BHe⁶⁺ at a bond length of 1: a lower bound from the local energy, built term by term

An electron moves around two fixed nuclei on the z axis: A, of charge 5, at z = −0.5, and B, of charge 2, at z = 0.5. The boron nucleus is A, not B. The electron's distances are a from A and b from B. E is the ground-state energy. In atomic units, without the constant Coulomb energy between A and B,
  H = −∇²/2 + V, with V = −5/a − 2/b.
A large variational calculation gives E ≈ −14.5183 (computed), and the continuum starts at 0. The task is to prove a lower bound without a basis set.

Use the prolate spheroidal coordinates λ = a + b and μ = a − b, and let p = λ² − μ², so that λ ≥ 1, −1 ≤ μ ≤ 1 and V = 6μ/p − 14λ/p. The lowest state is unique and has no nodes, so it is a function of λ and μ. With Δ = ∇²,
  |∇λ|² = 4(λ² − 1)/p, |∇μ|² = 4(1 − μ²)/p, ∇λ·∇μ = 0, Δλ = 8λ/p, Δμ = −8μ/p.

The local energy of φ = exp(−S) is
  W = Hφ/φ = V + ΔS/2 − |∇S|²/2.
For any state ψ of this form, integration by parts gives ⟨ψ|H − W|ψ⟩ = ∫|∇ψ − ψ∇φ/φ|²/2 ≥ 0, so E ≥ inf W (Barta's inequality). Here S must be finite inside the region. It may have cusps, but no kink across a surface, which would add a delta function to W. W is concave in the coefficients of S, so optimizing them is a convex problem with one constraint for each configuration, and only a few constraints are active. Adding a multiple of f to S changes W at the rate Δf/2 − ∇S·∇f. It can raise the best bound by at most its coefficient times the sum of these rates, weighted by the active constraints' Lagrange multipliers. Limits are for ε → 0⁺. Where W diverges, the constraint is that its leading coefficient is not negative, and the rates are those of that coefficient. The rates use the printed coefficients. Multipliers and optimized values are only computed. The multipliers add up to 1, apart from those where W diverges, and negligible ones are left out. “Proved” means that W ≥ the bound, with its denominators cleared, was verified rigorously for all configurations by Bernstein subdivision. Proved bounds are rounded down, and the gaps and their percentages come from the bounds and E as printed.

Start with S = αλ + βμ, for which
  W = −2α²(λ² − 1)/p − 2β²(1 − μ²)/p + 2(2α − 7)λ/p + 2(3 − 2β)μ/p.
With β = 1.5 and α = 3.5, E ≥ −24.5 is proved, which leaves a gap of 10 to the computed E.
At the optimum, the active constraints are:
  (1) λ = 1.5, μ = 1 (on the axis, 0.25 from B): W = −2α² + 4.8α − 3.2β − 12, multiplier 1
  (2) λ = 1, μ = ε − 1 (at A): εW → 2α + 2β − 10, multiplier 3.1
  (3) λ = 1 + ε, μ = 1 (at B): εW → 2α − 2β − 4, multiplier 1.5
Constraint (1) lies on μ = 1, where
  W = −2α² + 2(3 − 2β)/(λ² − 1) + 2(2α − 7)λ/(λ² − 1).

Each new term comes from a scan of simple ones, with constants sized from the variational wave function. Every candidate in turn is added, with all the coefficients roughly optimized, and one is picked by how much of the gap it closes, with a penalty for a long Δf. The other candidates shown are sampled afterwards, favouring those that gain, but leaving out any that beat it or nearly tie. Pairs of the candidates shown are tried too, though some may be skipped. A pair is kept only if it looks clearly better than those tried that include the term picked and have no tiny coefficient. The search also tries dropping a term that it added earlier, or changing any constant in it. These tries are reported only when they are adopted.

Round 1. About 40 candidates are tried for a term γf, including these:
  f = μ³, Δf = 24(μ − 2μ³)/p.
  f = ln(λ), Δf = 4(1/λ² + 1)/p.
  f = μ²/(2 + μ²), Δf = (8(1 − 3μ²)/(2 + μ²) + 8(7μ⁴ − 5μ²)/(2 + μ²)² + 32(μ⁴ − μ⁶)/(2 + μ²)³)/p.
  f = ln(1.5 − μ), Δf = (8μ/(1.5 − μ) − 4(1 − μ²)/(1.5 − μ)²)/p.
With all the coefficients optimized again:
  f | rates at (1), (2), (3) | weighted sum | best γ | bound
  μ³ | −9.6, 6, −6 | 0 | no gain (meaning under about 1% of what is left to gain)
  ln(λ) | −7.0, 2, 2 | 2.2 | no gain
  μ²/(2 + μ²) | −1.4, −0.89, −0.89 | −5.5 | −2.0 | −15.1
  ln(1.5 − μ) | 6.4, −0.8, 4 | 9.9 | 1.4 | −14.7
Keep ln(1.5 − μ), so that S = αλ + βμ + γ ln(1.5 − μ).
With γ = 1.37, β = 3.017 and α = 2.56, E ≥ −14.676 is proved, which leaves a gap of 0.16.
At the optimum, the active constraints are:
  (1) λ = 1.214, μ = −0.82 (0.20 from A): multiplier 0.97
  (2) λ = 1.216, μ = 0.85 (0.18 from B): multiplier 0.03

Round 2. About 35 candidates are tried for a term δf, including these:
  f = ln(2 − μ²), Δf = (8(3μ² − 1)/(2 − μ²) + 16(μ⁴ − μ²)/(2 − μ²)²)/p.
  f = μ⁵, Δf = 40(2μ³ − 3μ⁵)/p.
  f = 1/λ, Δf = −8/(λ³p).
  f = μ², Δf = 8(1 − 3μ²)/p.
  f = 1/λ², Δf = 8(1/λ² − 3/λ⁴)/p.
  f = μ⁴/λ², Δf = 24(2μ²/λ² − μ⁴/λ⁴ − 3μ⁴/λ²)/p.
With all the coefficients optimized again:
  f | rates at (1), (2) | weighted sum | best δ | bound
  ln(2 − μ²) | −2.3, 5.3 | −2.1 | −0.025 | −14.635
  μ⁵ | −8.7, −6.2 | −8.6 | −0.0057 | −14.634
  1/λ | 1.3, 1.4 | 1.3 | 0.049 | −14.617
  μ² | 1.4, −8.4 | 1.1 | 0.078 | −14.607
  1/λ² | 3.3, 3.5 | 3.3 | 0.018 | −14.624
  μ⁴/λ² | 5.8, −3.5 | 5.5 | 0.0082 | −14.635
Keep μ², so that S = αλ + βμ + γ ln(1.5 − μ) + δμ².
With δ = 0.08, γ = 1.74, β = 3.32 and α = 2.55, E ≥ −14.61 is proved, which leaves a gap of 0.092.
At the optimum, the active constraints are:
  (1) λ = 1.214, μ = −0.66 (0.28 from A): multiplier 0.73
  (2) λ = 1.22, μ = −1 (on the axis, 0.11 from A): multiplier 0.26
  (3) λ = 1.214, μ = 0.78 (0.22 from B): multiplier 0.01
Constraint (2) lies on μ = −1, where
  W = −2α² + 2(10β − 4γ − 20δ − 15)/(5(λ² − 1)) + 2(2α − 7)λ/(λ² − 1).

Round 3. About 35 candidates are tried for a term ηf, including these:
  f = λμ², Δf = 8(λ − 2λμ²)/p.
  f = μ³.
  f = λ/(1 + λ), Δf = 8/((1 + λ)²(λ² − μ²)).
  f = ln(λ).
  f = μ²/λ, Δf = 8(1/λ − μ²/λ³ − 3μ²/λ)/p.
  f = μ/λ, Δf = −8(μ/λ³ + μ/λ)/p.
With all the coefficients optimized again:
  f | rates at (1), (2), (3) | weighted sum | best η | bound
  λμ² | 6.97, −20.2, −8.14 | −0.25 | no gain
  μ³ | −7.83, 24.6, −5.74 | 0.62 | 0.030 | −14.596
  λ/(1 + λ) | −0.16, −0.41, −0.20 | −0.23 | −0.33 | −14.537
  ln(λ) | −0.60, −1.5, −0.72 | −0.84 | −0.088 | −14.540
  μ²/λ | 5.2, −11, −4.8 | 0.89 | 0.015 | −14.599
  μ/λ | −2.9, 4.4, −3.6 | −1.0 | −0.026 | −14.588
Keep λ/(1 + λ), so that S = αλ + βμ + γ ln(1.5 − μ) + δμ² + ηλ/(1 + λ).
With η = −0.33, δ = 0.076, γ = 1.711, β = 3.2942 and α = 2.6247, E ≥ −14.5372 is proved, which leaves a gap of 0.019.
At the optimum, the active constraints are:
  (1) λ = 1.375, μ = −1 (on the axis, 0.19 from A): multiplier 0.47
  (2) λ = 1, μ = −0.65 (between A and B, 0.18 from A): multiplier 0.34
  (3) λ = 1.379, μ = −0.66 (0.36 from A): multiplier 0.17
  (4) λ = 1.375, μ = 0.78 (0.30 from B): multiplier 0.02
Constraint (2) lies on λ = 1, where
  W = 4δ + (4α + η − 14)/(1 − μ²) + 2(3 − 2β)μ/(1 − μ²) − 8δμ²/(1 − μ²) + 8γμ/((1 − μ²)(3 − 2μ)) − 8γ/(3 − 2μ)² − 2(β + 2δμ − 2γ/(3 − 2μ))².

Round 4. About 25 candidates are tried for a term ζf, including these:
  f = ln(2 − μ²).
  f = 1/λ.
  f = ln(1.3 + μ), Δf = (4(μ² − 1)/(1.3 + μ)² − 8μ/(1.3 + μ))/p.
  f = μ³.
  f = ln(2 + μ²), Δf = (8(1 − 3μ²)/(2 + μ²) + 16(μ⁴ − μ²)/(2 + μ²)²)/p.
  f = μ⁴/λ².
  f = ln(2 + λ + μ), Δf = (8(λ − μ)/(2 + λ + μ) + 4(μ² − λ²)/(2 + λ + μ)²)/p.
With all the coefficients optimized again:
  f | rates at (1), (2), (3), (4) | weighted sum | best ζ | bound
  ln(2 − μ²) | 9.0, −8.1, −3.1, 2.5 | 1.0 | 0.012 | −14.5299
  1/λ | 3.7, −6.9, 2.3, 2.6 | −0.16 | −0.023 | −14.5325
  ln(1.3 + μ) | 15, −13, −4.8, −1.9 | 1.8 | 0.0058 | −14.5305
  μ³ | 13.5, −14.3, −5.53, −3.89 | 0.47 | 0.030 | −14.5263
  ln(2 + μ²) | −2.99, 3.81, 1.43, −1.96 | 0.094 | 0.14 | −14.5250
  μ⁴/λ² | −3.0, 13, 4.0, 0.32 | 3.7 | no gain
  ln(2 + λ + μ) | −0.19, 0.42, −1.9, −1.7 | −0.30 | no gain
Keep ln(2 + μ²), so that S = αλ + βμ + γ ln(1.5 − μ) + δμ² + ηλ/(1 + λ) + ζ ln(2 + μ²).
With ζ = 0.14, η = −0.33, δ = 0.084, γ = 2.0332, β = 3.53382 and α = 2.6233, E ≥ −14.5252 is proved, which leaves a gap of 0.0069.
At the optimum, the active constraints are:
  (1) λ = 1.377, μ = −0.76 (0.31 from A): multiplier 0.331
  (2) λ = 1.37, μ = −1 (on the axis, 0.19 from A): multiplier 0.28
  (3) λ = 1, μ = −0.76 (between A and B, 0.12 from A): multiplier 0.22
  (4) λ = 1.375, μ = −0.18 (0.60 from A): multiplier 0.16
  (5) λ = 1.377, μ = 0.68 (0.35 from B): multiplier 0.007
  (6) λ = 1, μ = −0.2 (between A and B, 0.40 from A): multiplier 0.002
  (7) λ = 1, μ = ε − 1 (at A): εW → 2α + 2β − 4γ/5 − 4δ − 4ζ/3 + η/2 − 10, multiplier 0.15

Round 5. About 20 candidates are tried for a term κf, including these:
  f = μ⁴/λ².
  f = 1/λ.
  f = ln(0.2 + μ²), Δf = (8(1 − 3μ²)/(0.2 + μ²) + 16(μ⁴ − μ²)/(0.2 + μ²)²)/p.
  f = ln(1.5 − μ²), Δf = (8(3μ² − 1)/(1.5 − μ²) + 16(μ⁴ − μ²)/(1.5 − μ²)²)/p.
  f = μ⁵.
  f = μ²/λ.
  f = ln(1.3 + μ).
With all the coefficients optimized again:
  f | best κ | bound
  μ⁴/λ² | no gain
  1/λ | −0.023 | −14.5207
  ln(0.2 + μ²) | 0.00052 | −14.5249
  ln(1.5 − μ²) | 0.00022 | −14.5247
  μ⁵ | 0.00032 | −14.5248
  μ²/λ | no gain
  ln(1.3 + μ) | 0.00043 | −14.5247
Keep 1/λ, so that S = αλ + βμ + γ ln(1.5 − μ) + δμ² + ηλ/(1 + λ) + ζ ln(2 + μ²) + κ/λ.
With κ = −0.023, ζ = 0.14, η = −0.483, δ = 0.0842, γ = 2.0342, β = 3.53427 and α = 2.63918, E ≥ −14.5208 is proved, which leaves a gap of 0.0025.

In all, S = 2.63918λ + 3.53427μ + 2.0342 ln(1.5 − μ) + 0.0842μ² − 0.483λ/(1 + λ) + 0.14 ln(2 + μ²) − 0.023/λ
gives E ≥ −14.5208. The gap is 0.025% of the first one, and 0.017% of the binding energy. Optimized, all the terms give −14.5207, and leaving out one that was added earlier would give:
  without ln(1.5 − μ): −14.77
  without μ²: −14.591
  without λ/(1 + λ): −14.5366
  without ln(2 + μ²): −14.5325